First hole band in a continuum model of twisted bilayer WSe₂ at 3.7°

Take a moiré period of 5.1 nm and a mass of 0.43 mₑ, rounded so that a wave p = (h, j), in reciprocal vectors 60° apart, costs 179|p|² = 179(h² + hj + j²) meV. Summing over g = (1, 0), (−1, 1), (0, −1), and with illustrative couplings, one valley's holes see −30 Σ cos(g·r + 128°) in layer 1 and −30 Σ cos(g·r − 128°) in layer 2. Tunnelling out of layer 2 multiplies by −24 Σ exp(iq·r), over q = (−1/3, −1/3), (2/3, −1/3), (−1/3, 2/3). Bloch vector k has p = k + G + K in layer 1 and k + G − K in layer 2, with K = (1/3, 1/3). G is any reciprocal vector. With bands E₁(k) ≤ E₂(k) ≤ …, bound the first one's width W and the gap Δ = min E₂ − max E₁, and test whether the band is topological.

Bounds not marked as approximate are rounded outwards (lower ones down, upper ones up), scaled squared distances up and margins down. Percentages and bounds on W and Δ come from the printed numbers.

The potential is at least −89.2 and the tunnelling at most 72 in norm, so H ≥ 179|p|² − 161.2. Using that on the waves beyond a cutoff, in the Schur complement, gives a lower matrix to set against Ritz's. At Γ and ±K, combine each wave with its turns by 120°, which takes (1, 0) to (−1, 1), and by 240°, weighted by 1, ωᵐ and ω²ᵐ, with ω = exp(2πi/3). H conserves this rotation index m, and the waves with |p|² ≤ 1/3 give these small matrices:

k | m | layer: diagonal entry | size of coupling | lowest level ≤ | with more waves
Γ | 0 | 1: 179/3 − 30 cos 128° ≈ 78.14; 2: 179/3 − 30 cos 128° ≈ 78.14 | 48 | 30.2 | [28.8, 28.9]
Γ | 1 | 1: 179/3 − 30 cos 248° ≈ 70.905; 2: 179/3 − 30 cos 248° ≈ 70.905 | 24 | 47.0 | [39.4, 39.5]
Γ | 2 | 1: 179/3 − 30 cos 8° ≈ 29.96; 2: 179/3 − 30 cos 8° ≈ 29.96 | 24 | 6.0 | [4.6, 4.7]
K | 0 | 1: 179/3 − 30 cos 128° ≈ 78.14; 2: 0 | 24√3 | −17.9 | [−23.0, −22.9]
K | 1 | 1: 179/3 − 30 cos 8° ≈ 29.96 | – | 30.0 | [18.8, 18.9]
K | 2 | 1: 179/3 − 30 cos 248° ≈ 70.905 | – | 71.0 | [58.2, 58.3]

Inversion with the layers swapped gives −K the levels of K, with the same m. In the whole zone |k| ≤ 1/√3, and one lower matrix serves for all levels below 30 if the omitted waves lie higher:

waves | omitted waves at least | upper − lower for E₁ and E₂ at the corners
24 | 179(√(13/3) − 1/√3)² − 161.2 ≈ 244 | up to about 0.71
42 | 179(√(19/3) − 1/√3)² − 161.2 ≈ 512 | up to about 0.014

The symmetry k → −k, the rotations and a mirror with complex conjugation leave 1/12 of the zone, a triangle with corners Γ = (0, 0), M = (1/2, 0) and K = (1/3, 1/3). Cut it into cells, and let μ ≤ E₁ be the lower matrix's least eigenvalue. For any point c, μ − 179|k − c|² is concave in k, so its least value at the corners bounds the whole cell. With rounded entries, four triangles give E₁ ≥ −23.6:

corners | μ there | c | 179 × squared distance to c | least difference
Γ, M, (1/6, 1/6) | 4.6, −18.1, −12.6 | (0.38, 0) | 25.9, 2.6, 6.8 | −21.3
(1/6, 1/6), (1/3, 1/12), K | −12.6, −16.7, −23.0 | (0.33, 0.28) | 10.4, 6.9, 0.6 | −23.6
(1/3, 1/12), (5/12, 1/6), K | −16.7, −20.8, −23.0 | (0.33, 0.28) | 6.9, 1.9, 0.6 | −23.6
(1/3, 1/12), M, (5/12, 1/6) | −16.7, −18.1, −20.8 | (0.43, 0.14) | 3.3, 2.7, 0.1 | −20.9

From above, freeze each cell's lowest state at its centre. Its energy is convex in k, so the corners prove E₁ ≤ 11.1:

corners | frozen state's energy there
Γ, (1/4, 0), (1/12, 1/12) | 11.1, −5.7, −0.8
(1/12, 1/12), (1/4, 0), (1/6, 1/6) | −0.4, −7.0, −11.2
(1/6, 1/6), M, K | −10.9, −12.9, −20.5
(1/4, 0), M, (1/6, 1/6) | −8.0, −16.1, −9.3

E₂ is bounded from below like E₁, after adding to the lower matrix a large multiple of the projector on the centre's lowest state, which has rank one. Conversely, E₁ ≤ −22.915 at K, E₁ ≥ 4.620 at Γ and E₂ ≤ 7.533 at M, so Δ ≤ 2.913 and W ≥ 27.535. The slack is the distance to that, as a share of it. Now bisect the worst cell repeatedly, each half keeping its parent's bound if that is better. Here the corner values and distances aren't rounded.

triangles, at most | min E₁ ≥ | max E₁ ≤ | min E₂ ≥ | W ≤ | slack | time
4 | −23.5 | 11.1 | 4.1 | 34.6 | 26% | 0.1 s
16 | −22.924 | 4.623 | 7.469 | 27.547 | 0.044% | 0.5 s

So 27.535 ≤ W ≤ 27.547 and 2.846 ≤ Δ ≤ 2.913 meV. The band is isolated, with Δ/W ≥ 0.10, and has m = 2, 0 and 0 at Γ, K and −K. Up to sign, their sum is the Chern number modulo 3, so it isn't zero.

As the bias (half of which is added to layer 1, and half taken from the last layer) varies from its 0 meV, these are the lowest state's m and the least margin by which it lies below the next:

bias | Γ | K | −K
0 | 2, by 24 | 0, by 41 | 0, by 41
5 | 2, by 24 | 0, by 45 | 0, by 37
15 | 2, by 25 | 0, by 54 | 0, by 29
40 | 2, by 28 | 0, by 76 | 0, by 10
80 | 2, by 34 | 0, by 111 | 1, by 13

So bands 1 and 2 touch at −K between 40 and 80.